Enclosing the natural occupation numbers of phosphine oxide

Phosphine oxide, H₃PO, has P–O in that order along the threefold axis z, and one H in the yz plane. It has P–H = 1.43 Å, P–O = 1.49 Å and ∠HPO = 118°. Ĥ is the Coulomb Hamiltonian of 14 electrons (12 more are frozen) in 10 orbitals: 5a₁² 6a₁² 2e⁴ 7a₁² 3e⁴ of Hartree–Fock (RHF) in cc-pVDZ, and the lowest 3 of the 4 virtual combinations closest to the STO-3G space. Its rounded integrals define a finite-basis problem, not the continuum one. Energies are in mEh, with totals counted from E(RHF) = −417.321 Eh. The Fock levels are 5a₁ −1296 (75% on O), 6a₁ −861 (52% on P), 2e −600 (44% on P), 7a₁ −554 (74% on O), 3e −434 (76% on O), 8a₁ 381 (48% on H) and 4e 419 (56% on P). Percentages are uncertified weights of orbitals on sets of like atoms and, below, of vectors in excitations i → a of the RHF determinant (only the largest are listed).

ψ is the lowest of 2528 ¹A′ states (in Cs), and n₁ ≥ … ≥ n₁₀ are the eigenvalues of its spin-summed one-electron density matrix. Given sharp floors L under its energy and β under the next level, bound them from the energies E and occupations of trial states φ: the normalized Møller–Plesset wavefunctions through a given order. Bounds are rounded outwards. Widths are taken from the printed bounds; other table entries, intermediate steps and diagnostics use unrounded values.

As an exception, sums of occupations come from their rounded bounds. The margin (±) from Weyl's inequality is rounded up.

The second ¹A′ level (80% 3e → 8a₁), rounded down, is β = 439. A verified Cholesky factorization of Ĥ − β plus a rank-one term proves that only ψ lies below it (this step needs the whole matrix, and is not timed below). A converged Temple bound gives L ≈ −51.720. By Eckart, the angle between φ and ψ has sin²θ ≤ (E − L)/(β − L). Half of any orbital's occupation is a probability, sin²α, and no measurement separates two states by more than their angle, so α moves by at most θ. By min–max this holds for each n_k.

Order 2 lies 1.2739 above L, so θ ≤ arcsin √(1.2739/490.720) ≈ 0.05098. Its n₈ = 0.0210 has α = 0.1026, so ψ's lies between 2 sin²(0.1026 − θ) and 2 sin²(0.1026 + θ), in [0.005, 0.047]. Its n₇ = 1.9841 has α = 1.4815, so ψ's lies between 2 sin²(1.4815 − θ) and 2 sin²(1.4815 + θ), in [1.960, 1.998]. Weyl's inequality with the trace distance gives only n₈ = 0.0210 ± 0.102, which does not even prove it positive. The last column divides by the uncertified true n₈ = 0.0272.
φ | dimension | ms to find φ | E − L | θ ≤ | true θ (uncertified) | n₇ of φ | of ψ | n₈ of φ | of ψ | width/n₈
RHF | 1 | <0.1 | 51.7 | 0.331 | 0.19 | 2 | [1.789, 2] | 0 | [0, 0.211] | 7.8
order 1 | 136 | 7 | 6.70 | 0.118 | 0.073 | 1.9909 | [1.932, 2] | 0.0133 | [0, 0.079] | 2.9
order 2 | 1528 | 14 | 1.27 | 0.0510 | 0.029 | 1.9841 | [1.960, 1.998] | 0.0210 | [0.005, 0.047] | 1.5
order 3 | 2528 | 20 | 0.377 | 0.0278 | 0.013 | 1.9809 | [1.968, 1.991] | 0.0251 | [0.014, 0.039] | 0.92
order 4 | 2528 | 27 | 0.177 | 0.0190 | 0.0070 | 1.9797 | [1.971, 1.987] | 0.0262 | [0.018, 0.036] | 0.66
order 6 | 2528 | 39 | 0.0886 | 0.0135 | 0.0038 | 1.9790 | [1.973, 1.985] | 0.0270 | [0.021, 0.034] | 0.48
order 8 | 2528 | 52 | 0.0614 | 0.0112 | 0.0030 | 1.9789 | [1.9741, 1.9833] | 0.0272 | [0.022, 0.033] | 0.40

With order 8's θ ≤ 0.0112:
occupation | φ's natural orbital | in φ | α | in ψ
n₁ | 83% 5a₁ | 1.9999 | 1.5624 | [1.99923, 2]
n₂ | 62% 7a₁ | 1.9946 | 1.5187 | [1.9920, 1.9967]
n₃, n₄ | 54% 3e | 1.9930 | 1.5117 | [1.9901, 1.9955]
n₅ | 73% 6a₁ | 1.9883 | 1.4942 | [1.9846, 1.9915]
n₆, n₇ | 54% 2e | 1.9789 | 1.4679 | [1.9741, 1.9833]
n₈ | 100% 8a₁ | 0.0272 | 0.1168 | [0.022, 0.033]
n₉, n₁₀ | 100% 4e | 0.0231 | 0.1077 | [0.0185, 0.0282]

The weak occupations, from n₈ on, add up to [0.059, 0.090], while 14 less the others gives [0.054, 0.096]. Between 0.02 and 1.98, a common rule for choosing active orbitals, lies n₈, and n₆, n₇, n₉ and n₁₀ remain undecided. Lowering L by 0.1 would widen n₈ to [0.019, 0.037], by 1 to [0.009, 0.053] and by 10 to [0, 0.132].

Varying P–H, with new orbitals, order 8 gives:
P–H | E − L | β − L | θ ≤ | n₇ of φ | of ψ | n₈ of φ | of ψ
1.20 Å | 0.00746 | 503 | 0.00386 | 1.9788 (7a₁) | [1.9771, 1.9804] | 0.0254 (8a₁) | [0.0237, 0.0273]
1.43 Å | 0.0614 | 491 | 0.0112 | 1.9789 (2e) | [1.9741, 1.9833] | 0.0272 (8a₁) | [0.022, 0.033]
1.70 Å | 1.08 | 348 | 0.0557 | 1.9515 (3e) | [1.911, 1.980] | 0.0640 (8a₁) | [0.030, 0.109]
1.90 Å | 6.29 | 257 | 0.157 | 1.9147 (3e) | [1.745, 1.995] | 0.1177 (8a₁) | [0.015, 0.307]
2.30 Å | 45.1 | 121 | 0.656 | 1.7689 (3e) | [0.579, 2] | 0.3385 (8a₁) | [0, 1.555]